Bounding an observable with 2-RDM conditions: 10 electrons in 7 orbitals of the singlet F[SiH] with its F–Si bond stretched to 1.85 Å

The singlet FHSi (SMILES F[SiH]), with its F–Si bond stretched from 1.64 to 1.85 Å. It lies in the xy plane. We keep 10 electrons in 7 localized RHF/6-31G orbitals, and freeze the other 14. Filled in the mean field: 1 = sp(F), 2 = sp(Si), 3 = σ(F–Si), 4 = p(F), 5 = pz(F). Empty: 6 = pz(Si), 7 = σ*(F–Si).

H = Σ h_pq E_pq + ½ Σ (pq|rs)(E_pq E_rs − δ_qr E_ps), where E_pq = a_p†a_q + b_p†b_q, and a and b annihilate up and down electrons. Our bounds are for this finite model, defined by these rounded integrals, with h_pq = h_qp, (pq|rs) = (qp|rs) = (rs|pq) and all others zero. Repulsion integrals under 8 were replaced by their mean field. All energies are in millihartree.
h11 = −6894, h22 = −2814, h33 = −6504, h44 = −6390, h55 = −6282, h66 = −2820, h77 = −3548, h12 = −3, h13 = −530, h17 = 57, h23 = −106, h24 = 24, h27 = 443, h34 = −1, h37 = −1120, h47 = 90, h56 = 693
(11|11) = 994, (11|22) = 209, (11|33) = 670, (11|44) = 836, (11|55) = 814, (11|66) = 252, (11|77) = 368, (22|22) = 455, (22|33) = 276, (22|44) = 228, (22|55) = 231, (22|66) = 364, (22|77) = 346, (33|33) = 885, (33|44) = 752, (33|55) = 737, (33|66) = 309, (33|77) = 462, (44|44) = 884, (44|55) = 778, (44|66) = 267, (44|77) = 397, (55|55) = 841, (55|66) = 277, (55|77) = 394, (66|66) = 371, (66|77) = 329, (77|77) = 382
(13|13) = 38, (14|14) = 138, (15|15) = 132, (16|16) = 8, (17|17) = 21, (26|26) = 68, (27|27) = 55, (34|34) = 73, (35|35) = 72, (37|37) = 104, (45|45) = 42, (47|47) = 13, (56|56) = 31, (57|57) = 14, (67|67) = 22
(11|13) = −27, (11|17) = −63, (11|27) = −50, (11|37) = 174, (11|47) = −14, (11|56) = −126, (22|17) = 24, (22|27) = 10, (22|37) = −41, (22|56) = 22, (33|13) = 70, (33|17) = 24, (33|23) = 12, (33|27) = −69, (33|37) = 186, (33|47) = −11, (33|56) = −88, (44|13) = 45, (44|17) = −12, (44|27) = −56, (44|37) = 183, (44|47) = −15, (44|56) = −111, (55|13) = 44, (55|17) = −11, (55|27) = −55, (55|37) = 175, (55|47) = −12, (55|56) = −123, (66|17) = 20, (66|27) = −10, (66|37) = −22, (66|56) = 16, (77|13) = 18, (77|17) = 21, (77|23) = 8, (77|27) = −22, (77|37) = 25, (77|56) = −15
(13|17) = 22, (13|37) = 22, (14|34) = 59, (14|47) = 11, (15|16) = −31, (15|35) = 57, (15|36) = −8, (15|57) = 10, (15|67) = −9, (16|35) = −14, (23|27) = −17, (23|37) = −8, (25|26) = 11, (26|35) = 10, (26|67) = −13, (27|37) = −8, (34|47) = 22, (35|36) = −8, (35|57) = 20, (35|67) = −16, (37|56) = −45, (45|46) = −9

We want two-sided bounds on A = d7, the probability that σ*(F–Si) is doubly occupied, in the lowest singlet. Which conditions matter for it? The variational 2-RDM (two-electron reduced density matrix) lower bound, or bootstrap, is a semidefinite program. Its unknowns are the one- and two-body moments (expectation values), and it minimizes ⟨H⟩ under conditions that the true state meets. The moments that it finds, the minimizer, need not be those of any state. They can be taken real, and averaged over spin rotations and the changes of orbitals' signs that leave H unchanged. We start with the sum rules ⟨N⟩ = 10, ⟨E_pq N⟩ = 10⟨E_pq⟩ and ⟨S²⟩ = 0, and with ⟨O†O⟩ ≥ 0 for every O that removes two electrons (the P condition), adds two (Q) or moves one (G). To bound A, we minimize ⟨A⟩ or ⟨−A⟩ instead, with the ceiling ⟨H⟩ ≤ −32604.42, which is just above the energy of the trial state. At each step we try further conditions, going on to larger ones, up to a limit, if none gains much. We shortlist them by their results, and from that list keep the cheapest that narrows the range at least two thirds as much as the best. Tables also give the gain in the energy bound.

For orbital 1, say, α1 = a1†a1, β1 = b1†b1, α1′ = 1 − α1, n1 = E11, m1 = 2 − n1, S1 is its spin, and z1, s1 and d1 project on zero, single and double occupation. A configuration lists the number of electrons in each orbital. We compare with a trial state, here the lowest singlet eigenvector, at −32604.422. Its main configurations, with their weights rounded down, are 2222200 95.5%, 2022220 1.9%, 2212111 0.60%, 2202202 0.44%, 2022202 0.38%, 2222110 0.29%. Numbers are computed in floating point unless they are called proved. Proved bounds are rounded outwards. Unproved energies and gains can be off by 1 in their last digit, as we round them so that they add up. Working uses the printed numbers, an expectation value given without working uses the unrounded moments, and a 0 may be a small number rounded.

The trial state has ⟨A⟩ = 0.01124. Adding λA to H, made Hermitian, would change its energy by λ⟨A⟩ − ½χλ² to second order, with χ = 0.0256 per hartree. So actual states with a small extra energy g can shift ⟨A⟩ by about √(2χg). P, Q and G bound the energy by −32605.930, which is g = 1.510 below the ceiling, and that suggests a range of ±0.00879. Diagonalizing H + λA for all λ shows that actual singlet states within that g shift it by −0.00695 and +0.01074 at most.

Step 1. The range is 0.00572 to 0.02691, a width of 0.02119. We always look at the end that is further from the trial state's value. Here that is the upper end, the minimizer of ⟨−A⟩. We show a few of the moments, rounded, in units of 10⁻⁴. We mostly pick ones that differ a lot from the trial state's, or that A or a test below depends on.
moment | meaning | trial state | minimizer
d7 | σ*(F–Si) doubly occupied | 112 | 269
n7 | electrons in σ*(F–Si) | 311 | 584
z2 | sp(Si) empty | 242 | 316
m2n7 | holes in sp(Si) times electrons in σ*(F–Si) | 199 | 722
m3n7 | holes in σ(F–Si) times electrons in σ*(F–Si) | 305 | 589
S2·S6 | spin correlation of sp(Si) and pz(Si) | 0 | 21
E31 | an electron from sp(F) to σ(F–Si) | 65 | 130
Against the trial state, the minimizer changes the terms of H that move no electrons by +19.30. Among the others, it saves most on moving an electron from sp(F) to σ(F–Si) (−5.40), then a pair from sp(Si) to σ*(F–Si) (−4.49), then a pair from σ(F–Si) to σ*(F–Si) (−3.73).
With K = n6 + n7 electrons excited, ⟨K(K − 1)⟩/⟨K⟩ would be 1 for double excitations alone. It is 1.00 in the trial state and 1.57 in the minimizer, whose excitations come in larger bunches.

To find the numbered tests, we scan thousands of simple inequalities at the minimizer, and pick a few that it breaks, favouring short ones with a large estimated gain.

Erdahl's T2 condition is ⟨O†O + OO†⟩ ≥ 0 for any sum O of products of a creator followed by two annihilators. The three-body terms cancel.
(1) This tests the amplitude for moving a pair from sp(Si) to σ*(F–Si) with the T2 operators u = b2†a2a3, v = b2†a3a7 and w = b7†a2a3, writing (u,v) for ⟨u†v + vu†⟩.
(u,u) = ⟨α2β2′α3 + α2′β2α3′⟩ = ⟨½ m2 − z2 + ⅔ S2·S3⟩ = ½(686) − 316 + ⅔(−39) = 1
(v,v) = ⟨β2′α3α7 + β2α3′α7′⟩ = ⟨½ m3 − ¼ m2m3 + ¼ m2n7 − ¼ m3n7 + ⅓ S2·S3 + ⅓ S2·S7 + ⅓ S3·S7⟩ = ½(334) − ¼(301) + ¼(722) − ¼(589) + ⅓(−39) + ⅓(2) + ⅓(−34) ≈ 101
(w,w) = ⟨α2α3β7′ + α2′α3′β7⟩ = ⟨1 − ½ m2 − ½ m3 − ½ n7 + ¼ m2m3 + ¼ m2n7 + ¼ m3n7 + ⅓ S2·S3 + ⅓ S2·S7 + ⅓ S3·S7⟩ = 10000 − ½(686) − ½(334) − ½(584) + ¼(301) + ¼(722) + ¼(589) + ⅓(−39) + ⅓(2) + ⅓(−34) ≈ 9577
(u,v) = ⟨−a7†a2β2′ + a7†a2α3′⟩ = ⟨−½ E72m2 + ⅙ E72m3 + ⅙ E73E32⟩ = −½(49) + ⅙(−99) + ⅙(−13) ≈ −43
(u,w) = ⟨−b7†b2 + b7†b2α2′ + b7†b2α3′⟩ = ⟨−½ E72 + ½ E72m2 + ⅓ E72m3 − ⅙ E73E32⟩ = −½(−319) + ½(49) + ⅓(−99) − ⅙(−13) ≈ 153
(v,w) = ⟨a7†b7†b2a2⟩ = ⟨½ E72²⟩ = ½(−2038) = −1019
For O = 12u + 12v + w, (O,O) = 144(1) + 144(101) + 9577 + 288(−43) + 24(153) + 24(−1019) = −8903, which is impossible. The trial state gives 2280.

(2) W = 3 S2·S3 − 5 S2·S6 vanishes unless sp(Si) has an unpaired electron. If only orbital 3 has one too, W ≥ −9/4, and if only 6 has, W ≥ −5/4. If both have, W is −½ in the quartet and −3 or 4 in the doublets. So W ≥ −3 s2.
⟨3 s2 + 3 S2·S3 − 5 S2·S6⟩ = 3(54) + 3(−39) − 5(21) = −60, which is impossible. The trial state gives 46.

(3) An odd number of electrons in sp(F) and σ(F–Si) leaves a net spin. With Y = m1 + m3 − 1 and T = S1 + S3 + 2 S7, Y + 2Tz is odd, so its square is at least 1, and averaging over rotations gives 3Y² + 4T² ≥ 3.
⟨Y²⟩ = ⟨1 − m1 − m3 + 2 z1 + 2 z3 + 2 m1m3⟩ = 10000 − 54 − 334 + 2(3) + 2(77) + 2(18) = 9808
⟨T²⟩ = ⟨¾ s1 + ¾ s3 + 3 s7 + 2 S1·S3 + 4 S1·S7 + 4 S3·S7⟩ = ¾(47) + ¾(179) + 3(46) + 2(−13) + 4(−7) + 4(−34) = 117.5
⟨3Y² + 4T² − 3⟩ = 3(9808) + 4(117.5) − 30000 = −106, which is impossible. The trial state gives 84.

T1 is like T2, but for products of three annihilators. T2′ extends T2 by letting each of its two squares add its own single annihilators, on any of the same orbitals, to O. Three sets in braces give the orbitals for each of O's three factors. Doublet or quartet limits O to that spin. We can ask that a few orbitals have a positive reduced density matrix, with only the electron numbers and spins that the other orbitals can complete. Its higher moments are new unknowns, shared with any other condition on those orbitals. The Brillouin conditions are ⟨[H, E_pq]⟩ = 0, which holds in any eigenstate.
A condition's cost is its number of Lagrange multipliers: one for an equation or inequality, and r(r + 1)/2 for each spin block with r rows, which makes 3724 for P, Q and G.
To search for good orbitals for a type of condition, we estimate the gains of many choices for the end that we look at, solve with up to three of the most promising, and list the best for that end. Other candidates may just take the orbitals of a numbered test. In all we solve with 14 conditions, and list 10.
condition | cost | energy gain | least ⟨A⟩ | greatest ⟨A⟩ | width
(1) with any coefficients | 6 | 0.311 | 0.00583 | 0.02505 | 0.01922
Brillouin conditions | 21 | 0.000 | 0.00573 | 0.02690 | 0.02117
quartet T2 on {2,7}†{2,7}{1,3,7} | 55 | 0.471 | 0.00598 | 0.02340 | 0.01742
density matrix of {2,3,6} | 91 | 0.331 | 0.00594 | 0.02412 | 0.01818
density matrix of {1,3,7} | 91 | 0.026 | 0.00573 | 0.02680 | 0.02107
density matrix of {2,6,7} | 91 | 0.687 | 0.00665 | 0.02120 | 0.01455
(3) for every choice of orbitals | 105 | 0.017 | 0.00573 | 0.02681 | 0.02108
doublet T1 on {5,6}{2,3,7}{2,3,7} | 171 | 0.416 | 0.00608 | 0.02258 | 0.01650
(1) for every choice of orbitals | 210 | 0.211 | 0.00572 | 0.02510 | 0.01938
T2′ on {2,6}†{2,6,7}{2,6,7} | 321 | 0.353 | 0.00590 | 0.02457 | 0.01867
The Brillouin conditions close 0% of the energy gap, and under 1% of the range. We keep the density matrix of {2,6,7}.

Step 2. We look at the upper end, the minimizer of ⟨−A⟩.
moment | meaning | trial state | minimizer
d7 | σ*(F–Si) doubly occupied | 112 | 212
n7 | electrons in σ*(F–Si) | 311 | 495
m2n7 | holes in sp(Si) times electrons in σ*(F–Si) | 199 | 407
E31 | an electron from sp(F) to σ(F–Si) | 65 | 107
E71E37 | electrons from sp(F) to σ*(F–Si) and from σ*(F–Si) to σ(F–Si) | −85 | −126

(4) This tests the amplitude for moving an electron from sp(F) to σ(F–Si) with the T2 operators u = b7†a3a7, v = b7†a1a7 and w = b2†a3a7.
(u,u) = ⟨α3α7β7′ + α3′α7′β7⟩ = ⟨½ n7 − d7 + ⅔ S3·S7⟩ = ½(495) − 212 + ⅔(−51) = 1.5
(v,v) = ⟨α1α7β7′ + α1′α7′β7⟩ = ⟨½ n7 − d7 + ⅔ S1·S7⟩ = ½(495) − 212 + ⅔(−8) ≈ 30
(w,w) = ⟨β2′α3α7 + β2α3′α7′⟩ = ⟨½ m3 − ¼ m2m3 + ¼ m2n7 − ¼ m3n7 + ⅓ S2·S3 + ⅓ S2·S7 + ⅓ S3·S7⟩ = ½(287) − ¼(83) + ¼(407) − ¼(477) + ⅓(−31) + ⅓(−4) + ⅓(−51) ≈ 77
(u,v) = ⟨a3†a1α7 − a3†a1β7⟩ = ⟨−⅙ E31n7 − ⅓ E71E37⟩ = −⅙(177) − ⅓(−126) = 12.5
(u,w) = ⟨b7†b2α3′ − b7†b2α7⟩ = ⟨−½ E72n7 + ⅓ E72m3 − ⅙ E73E32⟩ = −½(3) + ⅓(−50) − ⅙(16) ≈ −20.8
(v,w) = ⟨−a3†b7†b2a1⟩ = ⟨−⅓ E31E72 − ⅙ E71E32⟩ = −⅓(−24) − ⅙(−7) ≈ 9.2
For O = 5u − 2v + w, (O,O) = 25(1.5) + 4(30) + 77 − 20(12.5) + 10(−20.8) − 4(9.2) ≈ −260, which is impossible. The trial state gives 59.

(5) An odd number of electrons in sp(Si), pz(F), pz(Si) and σ*(F–Si) leaves a net spin. With Y = m2 + m5 − n6 − n7 + 1 and T = S2 − S5 − S6 + S7, Y + 2Tz is odd, so 3Y² + 4T² ≥ 3.
⟨Y²⟩ = ⟨1 + 3 m2 + 3 m5 − n6 − n7 + 2 z2 + 2 z5 + 2 d6 + 2 d7 + 2 m2m5 − 2 m2n6 − 2 m2n7 − 2 m5n6 − 2 m5n7 + 2 n6n7⟩ = 9848
⟨T²⟩ = ⟨¾ s2 + ¾ s5 + ¾ s6 + ¾ s7 − 2 S2·S5 − 2 S2·S6 + 2 S2·S7 + 2 S5·S6 − 2 S5·S7 − 2 S6·S7⟩ = 76
⟨3Y² + 4T² − 3⟩ = 3(9848) + 4(76) − 30000 = −152, which is impossible. The trial state gives 1.8.

Braces limit O to some orbitals. A triangle inequality says that the probabilities of an occupation pattern on three spin orbitals and of its opposite have a nonnegative sum.
We solve with 11 conditions, and list 8.
condition | cost | energy gain | least ⟨A⟩ | greatest ⟨A⟩ | width
(5) alone | 1 | 0.008 | 0.00665 | 0.02083 | 0.01418
(4) with any coefficients | 6 | 0.021 | 0.00665 | 0.02058 | 0.01393
Brillouin conditions | 21 | 0.004 | 0.00666 | 0.02111 | 0.01445
T1 on {1,2,3} | 37 | 0.000 | 0.00665 | 0.02120 | 0.01455
density matrices of {1,3,7}, {2,3,7} and {5,6,7} | 273 | 0.235 | 0.00701 | 0.01917 | 0.01216
T1 on {2,6}{5,6}{1,2,3,6,7} | 433 | 0.061 | 0.00673 | 0.02039 | 0.01366
density matrix of {2,3,6,7} | 507 | 0.471 | 0.00772 | 0.01676 | 0.00904
all triangle inequalities | 728 | 0.000 | 0.00666 | 0.02119 | 0.01453
We keep the density matrix of {2,3,6,7}.

Step 3. We look at the upper end, the minimizer of ⟨−A⟩. The unit is now 10⁻⁵.
moment | meaning | trial state | minimizer
d7 | σ*(F–Si) doubly occupied | 1124 | 1676
n7 | electrons in σ*(F–Si) | 3112 | 4176
z5 | pz(F) empty | 132 | 176
S5·S6 | spin correlation of pz(F) and pz(Si) | −781 | −805
E73² | a pair from σ(F–Si) to σ*(F–Si) | −13133 | −15032

(6) The spin of pz(Si) can couple to pz(F) only while that holds one electron, and S5·S6 is −¾ in a singlet and ¼ in a triplet. So S5·S6 ≥ −¾ s5.
⟨¾ s5 + S5·S6⟩ = ¾(1054) + (−805) = −14.5, which is impossible. The trial state gives 0.5.

We solve with 23 conditions, and list 10. From a long list like this one we also drop some at random, but never the best of all for that end.
condition | cost | energy gain | least ⟨A⟩ | greatest ⟨A⟩ | width
Brillouin conditions | 21 | 0.005 | 0.00775 | 0.01672 | 0.00897
(6) for every choice of orbitals | 42 | 0.003 | 0.00774 | 0.01670 | 0.00896
density matrix of {2,3,5,6} | 507 | 0.113 | 0.00823 | 0.01550 | 0.00727
T2′ on {2,5,6} | 606 | 0.004 | 0.00774 | 0.01668 | 0.00894
doublet T1 on {2,6,7}{2,6,7}{1,3,5,6,7} | 630 | 0.000 | 0.00772 | 0.01673 | 0.00901
quartet T1 | 630 | 0.000 | 0.00772 | 0.01676 | 0.00904
doublet T2 on {1,3,5,6}†{5,6}{1,3,5,7} | 1830 | 0.011 | 0.00776 | 0.01661 | 0.00885
T2 on {2,3,5,6,7}†{5,6}{2,3,6} | 1865 | 0.023 | 0.00776 | 0.01644 | 0.00868
T1 on {1,2,3,5,6,7} | 2695 | 0.037 | 0.00790 | 0.01627 | 0.00837
T2 on {1,2,3,5,6,7}†{5,6}{2,3,6,7} | 4998 | 0.045 | 0.00788 | 0.01618 | 0.00830
We keep the density matrix of {2,3,5,6}.

Step 4. We look at the upper end, the minimizer of ⟨−A⟩.
moment | meaning | trial state | minimizer
d7 | σ*(F–Si) doubly occupied | 1124 | 1550
n7 | electrons in σ*(F–Si) | 3112 | 3960
m2n7 | holes in sp(Si) times electrons in σ*(F–Si) | 1991 | 2864
E31 | an electron from sp(F) to σ(F–Si) | 654 | 824
E73² | a pair from σ(F–Si) to σ*(F–Si) | −13133 | −14767

We solve with 23 conditions, and list 10.
condition | cost | energy gain | least ⟨A⟩ | greatest ⟨A⟩ | width
Brillouin conditions | 21 | 0.004 | 0.00825 | 0.01545 | 0.00720
T2 on {3,5,6}†{2,7}{5,6} | 378 | 0.000 | 0.00823 | 0.01549 | 0.00726
density matrix of {3,5,6,7} | 507 | 0.077 | 0.00865 | 0.01451 | 0.00586
all triangle inequalities | 728 | 0.000 | 0.00823 | 0.01550 | 0.00727
T1 on {2,3,5,6,7} | 875 | 0.001 | 0.00823 | 0.01548 | 0.00725
quartet T2 on {1,2,3,4,7} | 1275 | 0.035 | 0.00843 | 0.01514 | 0.00671
T1 on {1,2,3,5,6,7} | 2695 | 0.016 | 0.00836 | 0.01532 | 0.00696
T2′ on {2,3,4,5,6}†{5,6}{2,4,7} | 3093 | 0.002 | 0.00823 | 0.01547 | 0.00724
all of T1 | 6958 | 0.031 | 0.00846 | 0.01510 | 0.00664
T2′ on {1,2,3,5,6,7}†{2,6,7}{3,5,6} | 7731 | 0.019 | 0.00832 | 0.01526 | 0.00694
We keep the density matrix of {3,5,6,7}.

For comparison, we add whole conditions to P, Q and G in place of ours.
condition | cost | energy gap | width | width with the Brillouin conditions too
all of T1 | 6958 | 0.354 | 0.00903 | 0.00902
all of T2′ | 74781 | 0.017 | 0.00201 | 0.00201

For the conditions that we kept, the Lagrange multipliers write A and −A as constants plus terms with nonnegative expectation values (sum-of-squares certificates, too long to print). Rounding them and the trial state, checking in exact arithmetic and rounding the result outwards proves 0.00865 ≤ ⟨A⟩ ≤ 0.01452.